Gap of a valence-bond solid of spin 3

An infinite chain repeats the sites A, B, of spins 3, 3. H = Σhᵢ has P(6) on AB and P(2) + 3P(3) + 9P(4) + 27P(5) + 81P(6) on BA, where P(J) projects two neighbours on total spin J. Bound the bulk gap Δ.

All bounds are rounded outwards (lower ones down, upper ones up). The percentage width comes from the printed bounds, as does the percentage after “at least”, which is rounded down.

The ground state Ω has n = 1, 5 spin-½ singlets on AB, BA, which caps J at 5, 1, and is unique by the AKLT argument. With x = Sᵢ·Sᵢ₊₁:
AB: J = 0, 1, 2, 3, 4, 5, 6 has x = −12, −11, −9, −6, −2, 3, 9, so h = (x + 12)(x + 11)(x + 9)(x + 6)(x + 2)(x − 3)/7484400
BA: J = 0, 1, 2, 3, 4, 5, 6 has x = −12, −11, −9, −6, −2, 3, 9, so h = (x + 12)(x + 11)(83x⁴ − 422x³ − 429x² + 45072x + 835596)/7484400

Upper bounds. The single mode ΣuᵢSᵢᶻΩ is orthogonal to Ω. Sᵢᶻ raises a bond's total spin J by at most 1, so the bond costs K|uᵢ − uᵢ₊₁|², with K the product of the top J's probability, the mean squared matrix element and the first penalty. Correlations are ⟨SᵢᶻSⱼᶻ⟩ = (Sᵢ+1)(Sⱼ+1)/3 times −n/(n+2) for each bond between.
bond | J: probability | squared element | K | −n/(n+2)
AB | 0: 1/21, 1: 20/147, 2: 10/49, 3: 5/21, 4: 11/49, 5: 22/147 | 5 → 6: 13/22 | 13/147 | −1/3
BA | 0: 3/7, 1: 4/7 | 1 → 2: 5/2 | 10/7 | −5/7
For uᵢ = (−1)ⁱ a cell has energy 892/147 and squared norm 88/3, so Δ ≤ 223/1078. Optimizing a plane wave that alters Ω's matrix-product tensors on 1, 2 sites (16, 184 parameters, 0.1 s) gives Δ ≤ 0.141, 0.114 at a phase per cell of 0. On 1 site, waves with Sᶻ = 0, 1, 2 give 0.141, 0.141, 0.546.

On three sites the penalized spins of the two bonds overlap by 6j symbols. The lowest sectors of h₁ + h₂ with several states in which both bonds can be penalized:
sites | total spin | bond spins | overlaps | least nonzero level
ABA | 3 | 6 × 2,3,4,5,6 | [[5√65/84,√91/42,3√13/154,√143/924,1/924]] | 0.4855
ABA | 4 | 6 × 2,3,4,5,6 | [[√65/12,√1001/66,√195/66,√55/132,1/132]] | 0.1664
ABA | 5 | 6 × 2,3,4,5,6 | [[√1430/66,√2002/66,3√10/22,√110/66,1/33]] | 1.255
ABA | 6 | 6 × 3,4,5,6 | [[√462/33,3√6/11,2√33/33,1/11]] | 3.391
ABA | 7 | 6 × 4,5,6 | [[2√17/11,√187/22,5/22]] | 9.549
ABA | 8 | 6 × 5,6 | [[√3/2,1/2]] | 2E² − 218E + 4509 = 0, E = (109 − √2863)/2
BAB has the same least levels as ABA.
Over all sectors, listed or not, the nonzero levels are at least 0.1663 on ABA and BAB. As H² ≥ Σ(hᵢ + hᵢ₊₁)² − Σhᵢ², and h² is at most its largest weight times h, H² ≥ γH holds with γ, set by BA, equal to 0.1663 + 0.1663 − 81, which is not positive.

Lower bounds. Let εₘ be the least nonzero level of m consecutive terms with open ends. Terms more than 1 apart commute, so their products are ≥ 0, and ‖h‖ ≤ 81. Squaring the block and adding its translates, as Knabe did, then gives Δ ≥ (mεₘ − 81)/(m − 1), which no length below makes positive. More flexibly, a semidefinite program makes Σᵢⱼhᵢhⱼ/(m − |i − j|) − γΣhᵢ/m + Y⊗1 − 1⊗Y ≥ 0 on the block, where Y acts on the excited states of m − 1 terms, within each total spin. Over all translates Y cancels and only distant products are missing, so H² ≥ γH and Δ ≥ γ.
m | largest matrix | εₘ ≥ | its total spin and sites | unknowns in Y | γ | seconds
2 | 7 | 0.1663 | 4, ABA | 6 | fails (≈ −0.86) | 0.08
3 | 33 | 0.1487 | 1, BABA | 188 | fails (≈ −0.016) | 0.6
4 | 189 | 0.1369 | 4, ABABA | 5778 | 0.0998 | 59

What mattered at m = 4. Each version of that inequality is limited by a worst block state (uncertified), whose products at distance 0, 1, … add up to about the best γ, in units of its energy. With Y = 0 it has 18, 32, 32, 18% of its energy on successive terms (averaged over degenerate states), whereas Y forces equal shares, on average over where the block starts.
version | % of its energy in the leading parts of h | products by distance | γ
Y = 0 | AB(6): 56, BA(2): 40, BA(3): 4, the rest: <1 | 1.112, −1.394, 0.166, 0.002 | none
no products beyond distance 1 | AB(6): 57, BA(2): 35, BA(3): 7, BA(4): 1, the rest: <1 | 1.183, −1.424 | none
full | AB(6): 58, BA(2): 39, BA(3): 3, the rest: <1 | 1.0779, −1.1610, 0.1794, 0.0036 | 0.0998

So 0.0998 ≤ Δ ≤ 0.114, a width of 12% of the upper bound. The bound from the best explicit u above is too high by at least 81%.